# Onsager's bound, improved by the squares of the random-phase approximation: 5 electrons in 5 orbitals of H₂N···H···SH with H1 2.30 Å from N and 1.33 Å from S

The reacting complex H₂N···H···SH, with H1 2.30 Å from N and 1.33 Å from S, in a straight line. Bond lengths in Å: N–H4 1.01. We keep 5 electrons in 5 localized ROHF/6-31G orbitals of the doublet, and freeze the other 22. Filled in the mean field: 1 = σ(N–H4), 2 = σ(H1–S). Half filled: 3 = p(N). Empty: 4 = σ*(N–H4), 5 = σ*(H1–S). The exchange integrals (pq|pq) listed below are rounded up, to keep the repulsion positive.

H = Σ h_pq E_pq + ½ Σ (pq|rs) (E_pq E_rs − δ_qr E_ps), where E_pq = a†_p↑ a_q↑ + a†_p↓ a_q↓. It is defined by these rounded integrals, in units of 10 millihartree, with h_pq = h_qp and (pq|rs) = (qp|rs) = (rs|pq). Any others are zero.
h11 = −250, h22 = −187, h33 = −199, h44 = −147, h55 = −114, h12 = −1, h13 = 2, h14 = −20, h23 = 3, h25 = −16, h35 = −4, h45 = 1
(11|11) = 76, (11|22) = 18, (11|33) = 56, (11|44) = 68, (11|55) = 19, (22|22) = 61, (22|33) = 20, (22|44) = 17, (22|55) = 54, (33|33) = 67, (33|44) = 52, (33|55) = 21, (44|44) = 66, (44|55) = 18, (55|55) = 54
(13|13) = 5, (14|14) = 18, (23|23) = 1, (24|24) = 1, (25|25) = 15, (34|34) = 3, (35|35) = 1
(11|14) = 5, (11|23) = −1, (11|25) = 3, (11|35) = 3, (22|13) = −1, (22|14) = 1, (22|23) = 2, (22|24) = 1, (22|25) = 5, (22|35) = −2, (33|14) = 14, (33|23) = −2, (33|25) = 4, (33|35) = 4, (44|14) = 1, (44|23) = −1, (44|25) = 3, (44|35) = 3, (55|13) = −1, (55|14) = 2, (55|23) = 1, (55|25) = 7, (55|35) = −1
(13|34) = 3, (14|25) = 1, (14|35) = 1, (23|25) = −1

Proved bounds are rounded outwards, the gaps between them come from the printed numbers, and a number after “at most” is rounded up. Means, estimates and other approximate numbers below are rounded one at a time, so a list of them can miss its exact total in the last digit, and one that shows as zero may just be small. The bounds and gains that are used to compare choices come from unrounded coefficients, so a proof with rounded ones can differ from them. Choices that are combined are tuned again together, so their gains do not simply add.

The aim is to bound the lowest energy E of 5 electrons from below, by writing H as nonnegative operators plus a one-electron operator. Write E12 for E_pq with p = 1 and q = 2, n1 = E11, T12 = E12 + E21 and |A|² = A†A.

## The repulsion as a sum of squares

Measure the densities from their mean-field values: δn1 = n1 − 2, δn2 = n2 − 2, δn3 = n3 − 1, δn4 = n4 and δn5 = n5. Let X_pq be δn_p for p = q and T_pq for p < q, and W = ½ Σ (pq|rs) X_pq X_rs, summed over p ≤ q and r ≤ s. Then H − W = Σ h_pq E_pq + J − S. Here J is the mean field's Hartree potential less its Hartree energy, and S = ½ Σ (pr|rq) E_pq is the self-interaction:
J = −531.5 + 244 n1 + 178 n2 + 219 n3 + 222 n4 + 167 n5 − 2 T13 + 26 T14 + 2 T24 + 20 T25 + 6 T35
S = 49.5 n1 + 39 n2 + 38.5 n3 + 44 n4 + 35 n5 + 4.5 T14 + 0.5 T24 + 6 T25 + T35

Completing the square in each X in turn (a Cholesky factorization) writes W as a sum of squares of Hermitian operators, whose weights are all positive: δn1 38, δn2 28, δn3 12, δn4 2.5, δn5 3.0, T13 2.5, T14 4.9, T23 0.34, T24 0.41, T25 6.3, T34 0.60, T35 0.15. Dropping W, as Onsager did, leaves
H ≥ −531.5 − 55.5 n1 − 48 n2 − 18.5 n3 + 31 n4 + 18 n5 − T12 + 1.5 T14 + 3 T23 + 1.5 T24 − 2 T25 + T35 + T45
A one-electron operator is least when the lowest eigenvectors of its matrix are filled with two electrons each. Its eigenvalues, rounded down, are −55.67, −48.26, −18.22, 18.01 and 31.12, so E ≥ −531.5 − 2·55.67 − 2·48.26 − 18.22 = −757.58. Here and below, weights and slacks are shown rounded, but the weights' signs and the bounds on the eigenvalues were checked in exact arithmetic.

## A trial state

H is small enough to diagonalize numerically, so we use the ground state and its energy to choose a short trial state, allowing up to seven configurations and 26 determinants in all. For an upper bound, mix these configurations, where |↑2↓↑0⟩ means a†_1↑ a†_2↑ a†_2↓ a†_3↓ a†_4↑ acting on the vacuum, and so on:
φ1 = |22↑00⟩
φ2 = |02↑20⟩
φ3 = |20↑02⟩
φ4 = |↑2↑↓0⟩ − 2|↑2↓↑0⟩ + |↓2↑↑0⟩
φ5 = |00↑22⟩
φ6 = |2↑↑0↓⟩ − |2↓↑0↑⟩
φ7 = |2200↑⟩
The determinant |22↑00⟩ has the energy −2·250 − 2·187 − 199 + 76 + 61 + 4·18 + 2·56 + 2·20 − 5 − 1 = −718. By the Slater–Condon rules, the lower triangle of ⟨φi|H + 718|φj⟩ is
φ1: 0
φ2: 18, 184
φ3: 15, 0, 145
φ4: −9, 9, 0, 474
φ5: 0, 15, 18, 0, 331
φ6: 2, 0, −2, 0, 0, 168
φ7: −1, 0, 1, 0, 0, 4, 70
Take ψ = 100 φ1 − 10 φ2 − 10 φ3 + 2 φ4 + φ5 − φ6 + 2 φ7. Then ⟨ψ|H + 718|ψ⟩ = −35941 and ⟨ψ|ψ⟩ = 10231, so E ≤ −718 − 35941/10231 ≤ −721.51.

## Where the slack is

Dropping W treats every X as if it could stay at zero. But in |22↑00⟩ a transition density T_ia, from an orbital i to an emptier orbital a, has ⟨T_ia²⟩ = n_i − n_a, so the loss should be near ½ Σ (n_i − n_a)(ia|ia) = 0.5·5 + 18 + 0.5·1 + 1 + 15 + 0.5·3 + 0.5·1 = 39. The bounds are in fact about 36.07 apart, of which ⟨W⟩ in ψ is 32.28, and 3.79 is the one-electron operator's mean in ψ above its minimum.

## Squares that nearly vanish on the ground state

The de-excitation E_ia gives zero on the mean-field state, so a square built around it wastes little. With a little T_ia added, w E_ia + c T_ia = (w + c) E_ia + c E_ai has the form of an annihilation operator of the random-phase approximation. For any C = Σ c_pq X_pq and w > 0,
|w E_ia + C|²/w = w E_ai E_ia + ½ (T_ia C + C T_ia) + C²/w + ½ [E_ai − E_ia, C].
The two middle terms come out of W. The commutator is a one-electron operator, by [E_pq, E_rs] = δ_qr E_ps − δ_ps E_rq. The first term has to be paid for by the gap between the two orbitals' levels, which are the coefficients of n_i and n_a in the bound on H above. The operator E_ai E_ia is at most 2, and vanishes if a is empty or i is full, so for any split w = u + v with u, v ≥ 0,
2u (2 − n_i) + 2v n_a − w E_ai E_ia ≥ 0.
Subtracting this from H raises level i by 2u and lowers level a by 2v. For an estimate take C = c T_ia alone. It uses up the term ½ K T_ia² of W, where K = (ia|ia), when c + c²/w = K/2, and its commutator c (n_a − n_i) then gains c for each electron that i has more than a. The levels meet when 2w + 2c reaches their gap Δ, which gives c = KΔ/(2K + 2Δ).

| excitation i → a | K | Δ | c | w | estimated gain |
| --- | --- | --- | --- | --- | --- |
| 1 → 3 | 5 | 37 | 2.2 | 16.3 | 2.2 |
| 1 → 4 | 18 | 86.5 | 7.45 | 35.8 | 14.9 |
| 2 → 3 | 1 | 29.5 | 0.5 | 14.3 | 0.5 |
| 2 → 4 | 1 | 79 | 0.5 | 39.0 | 1.0 |
| 2 → 5 | 15 | 66 | 6.1 | 26.9 | 12.2 |
| 3 → 4 | 3 | 49.5 | 1.41 | 23.3 | 1.4 |
| 3 → 5 | 1 | 36.5 | 0.5 | 17.8 | 0.5 |

Excitations that share an orbital have to share its distance from the Fermi level, so begin with the best set that share none, leaving out any that gains under a tenth as much as the largest. That is 1 → 4 and 2 → 5, for an estimated gain of 27.1. Once T_ia² is used up, W can stay positive only if its other terms with T_ia go too. So each further X_pq enters C with about (ia|pq)/(1 + 2c/w), less whatever any other squares already take of that coupling. Since all the levels have to fit around one Fermi level, we take w and its split into u and v from a numerical optimization of every coefficient, and then tune them to suit this rule for C.

For 1 → 4 take u = 14 and v = 20:
56 − 28 n1 + 40 n4 − 34 E41E14 ≥ 0
|34 E14 + C14|²/34 ≥ 0, with C14 = 7.39 T14 + 3.5 δn1 + 0.6 δn2 + 9.7 δn3 + 0.7 δn4 + 1.3 δn5 + 0.44 T25 + 0.7 T35
½ [E41 − E14, C14] = −7.39 n1 + 7.39 n4 + 1.4 T14

For 2 → 5 take u = 4.1 and v = 13:
16.4 − 8.2 n2 + 26 n5 − 17.1 E52E25 ≥ 0
|17.1 E25 + C25|²/17.1 ≥ 0, with C25 = 5.63 T25 + 1.8 δn1 + 3 δn2 + 2.3 δn3 + 1.8 δn4 + 4.2 δn5 + 0.22 T14 − 0.6 T23
½ [E52 − E25, C25] = −5.63 n2 + 5.63 n5 − 0.6 T25 − 0.3 T35

Subtract all these nonnegative operators from H. An exact Cholesky factorization confirms that what remains of W is still a sum of squares. Its terms in the T_ia² are roughly
2.5 T13² + 0.00093 T14² + 0.48 T23² + 0.50 T24² + 0.011 T25² + 1.5 T34² + 0.49 T35²
Dropping it leaves
H ≥ −603.9 − 20.11 n1 − 34.17 n2 − 18.5 n3 − 16.39 n4 − 13.63 n5 − T12 + 0.1 T14 + 3 T23 + 1.5 T24 − 1.4 T25 + 1.3 T35 + T45
Its eigenvalues, rounded down, are −35.05, −20.07, −18.16, −16.52 and −13.03, so E ≥ −603.9 − 2·35.05 − 2·20.07 − 18.16 = −732.3.

The lower bound is at most 10.79 below the upper bound. Evaluating each nonnegative part in ψ shows where that slack lies.

| part | slack |
| --- | --- |
| the bound on E41E14 | 0.83 |
| the square for 1 → 4 | 0.64 |
| the bound on E52E25 | 0.35 |
| the square for 2 → 5 | 1.36 |
| what remains of W | 5.77 |
| the one-electron part | 1.83 |
| rounding of the total and of the rows above | 0.01 |

## What to add next

- A square for another excitation takes its exchange integral out of W, but competes for the same gaps.
- The bound on E_ai E_ia is loose when both electrons have moved from i to a. Squares of pair operators can put that slack to use. A plain square leaves a loss of K − 2c = K²/(K + Δ), which is roughly twice the pair's true correlation energy, so they should win back about half of that.
- Any sum q of the δn is an integer, so q(q + 1) ≥ 0 and q(q − 1) ≥ 0. Subtracting a multiple of the first spends some of W to lower those orbitals' levels, and of the second to raise them, which can leave more room for u and v.
- A leftover term in T_ia lets the one-electron part mix i and a without paying any repulsion. Centring the squares on another density adds that density's potential, which can cancel the term.

With every coefficient optimized numerically, the inequalities used so far would give about −732.19. The table has a selection of candidates. The last column is how much each candidate would add to that, optimized in the same way (computed, not proved).

| candidate | evidence | gain |
| --- | --- | --- |
| a square for 1 → 3 | what remains of W's T13² term is 2.5 in ψ, and level 3 is now 1.6 above level 1 | 1.17 |
| a square for 2 → 3 | what remains of W's T23² term is 0.5 in ψ, and level 3 is now 15.7 above level 2 | 0.77 |
| a square for 2 → 4 | what remains of W's T24² term is 1.0 in ψ, and level 4 is now 17.8 above level 2 | 0.89 |
| a square for 3 → 4 | what remains of W's T34² term is 1.5 in ψ, and level 4 is now 2.1 above level 3 | 0.67 |
| a square for 3 → 5 | what remains of W's T35² term is 0.5 in ψ, and level 5 is now 4.9 above level 3 | 0.69 |
| pair squares for 1 → 4 | ½ K²/(K + Δ) ≈ 1.55 | 1.23 |
| pair squares for 2 → 5 | ½ K²/(K + Δ) ≈ 1.39 | 1.32 |
| a downward shift of levels 1 and 4 | now at −20.1 and −16.4 | 0.00 |
| an upward shift of levels 1 and 4 | now at −20.1 and −16.4 | 0.00 |
| a downward shift of level 3 | now at −18.5 | 0.00 |
| an upward shift of level 3 | now at −18.5 | 0.00 |
| new centres | T23 has the coefficient 3.0, and level 3 is now 15.7 above level 2 | 0.46 |

Go through the best candidates in order of gain, keeping each that still adds enough to those already kept, up to three now and two more in a second and last round. What counts as enough is set afresh in each round, from its best gain and the distance to the upper bound. Take pair squares for 2 → 5, pair squares for 1 → 4 and a square for 1 → 3, for a bound of about −728.24.

After that the others would add: a square for 2 → 3, 0.82; a square for 2 → 4, 0.85; a square for 3 → 4, 0.87; a square for 3 → 5, 0.73; a downward shift of levels 1 and 4, 0.00; an upward shift of levels 1 and 4, 0.00; a downward shift of level 3, 0.00; an upward shift of level 3, 0.00; new centres, 0.55.

Take a square for 3 → 4 and a square for 2 → 4 as well, for a bound of about −726.51.

## The improved proof

Start again from Onsager's form of H, with new weights and with operators D in place of the C. The weights are found as before, and the D follow the same rule as the C. With that rule and the rounding, the proof can fall short of the optimized bound.

With the pair operator P_p = a_p↓ a_p↑, the bound on E_ai E_ia still holds after subtracting 2u |P_i†|² + 2v |P_a|². Put in their place 2u |P_i† + t P_a†|² + 2v |P_a + t P_i|², which nearly vanish if −t is near the amplitude for moving the pair from i to a. Since 2 (P_a†P_i + P_i†P_a) = T_ia² − 2 E_ai E_ia + n_a − n_i, 2|P_i|² ≤ n_i and 2|P_a†|² ≤ 2 − n_a, that gives
2u (2 − n_i) + 2v n_a + ½ s (T_ia² + n_a − n_i) + u t² (2 − n_a) + v t² n_i − w E_ai E_ia ≥ 0,
where s = 2 (u + v) t and w = u + v + s. We round u t² and v t² up.

For 1 → 4 take u = 8.6, v = 15 and s = 6.6, so that t ≈ 0.14:
34.74 − 20.2 n1 + 33.13 n4 + 3.3 T14² − 30.2 E41E14 ≥ 0
|30.2 E14 + D14|²/30.2 ≥ 0, with D14 = 4.89 T14 + 3.7 δn1 + 0.7 δn2 + 10.5 δn3 + 0.7 δn4 + 1.4 δn5 + 0.44 T25 + 0.8 T35
½ [E41 − E14, D14] = −4.89 n1 + 4.89 n4 + 1.5 T14

For 2 → 5 take u = 3.4, v = 12 and s = 5.2, so that t ≈ 0.17:
13.8 − 9.05 n2 + 26.5 n5 + 2.6 T25² − 20.6 E52E25 ≥ 0
|20.6 E25 + D25|²/20.6 ≥ 0, with D25 = 4.08 T25 + 2.1 δn1 + 3.6 δn2 + 2.6 δn3 + 2.1 δn4 + 5 δn5 + 0.3 T14 − 0.7 T23
½ [E52 − E25, D25] = −4.08 n2 + 4.08 n5 − 0.7 T25 − 0.35 T35

For 1 → 3 take u = 4.5 and v = 0:
18 − 9 n1 − 4.5 E31E13 ≥ 0
|4.5 E13 + D13|²/4.5 ≥ 0, with D13 = 1.69 T13 − 0.6 δn2 − 0.6 δn5 + 1.04 T34
½ [E31 − E13, D13] = −1.69 n1 + 1.69 n3 − 0.52 T14

For 3 → 4 take u = 0 and v = 3.2:
6.4 n4 − 3.2 E43E34 ≥ 0
|3.2 E34 + D34|²/3.2 ≥ 0, with D34 = 0.96 T34 + 0.2 δn2 + 0.2 δn5 + 0.74 T13
½ [E43 − E34, D34] = −0.96 n3 + 0.96 n4 + 0.37 T14

For 2 → 4 take u = 0 and v = 1.8:
3.6 n4 − 1.8 E42E24 ≥ 0
|1.8 E24 + D24|²/1.8 ≥ 0, with D24 = 0.4 T24 + 0.7 δn2
½ [E42 − E24, D24] = −0.4 n2 + 0.4 n4 + 0.35 T24

Subtract all these nonnegative operators from H. An exact Cholesky factorization confirms that what remains of W is still a sum of squares. Its terms in the T_ia² are roughly
0.0042 T13² + 0.014 T14² + 0.48 T23² + 0.011 T24² + 0.0055 T25² + 0.012 T34² + 0.48 T35²
Dropping it leaves
H ≥ −598.04 − 19.72 n1 − 34.47 n2 − 19.23 n3 − 18.38 n4 − 12.58 n5 − T12 + 0.15 T14 + 3 T23 + 1.15 T24 − 1.3 T25 + 1.35 T35 + T45
Its eigenvalues, rounded down, are −35.3, −19.71, −18.81, −18.43 and −12.15, so E ≥ −598.04 − 2·35.3 − 2·19.71 − 18.81 = −726.87.

The lower bound is at most 5.36 below the upper bound. Evaluating each nonnegative part in ψ shows where that slack lies.

| part | slack |
| --- | --- |
| the bound on E41E14 | 0.20 |
| the square for 1 → 4 | 0.16 |
| the bound on E52E25 | 0.18 |
| the square for 2 → 5 | 0.30 |
| the bound on E31E13 | 0.14 |
| the square for 1 → 3 | 0.75 |
| the bound on E43E34 | 0.10 |
| the square for 3 → 4 | 0.38 |
| the bound on E42E24 | 0.08 |
| the square for 2 → 4 | 0.19 |
| what remains of W | 1.19 |
| the one-electron part | 1.69 |

## Result

So −726.87 ≤ E ≤ −721.51 is proved for this Hamiltonian. The window is 5.36 wide (about 54 millihartree), against the 3.51 by which the upper bound lies below the mean-field determinant. Diagonalizing in floating point gives E ≈ −721.60, which isn't part of the proof.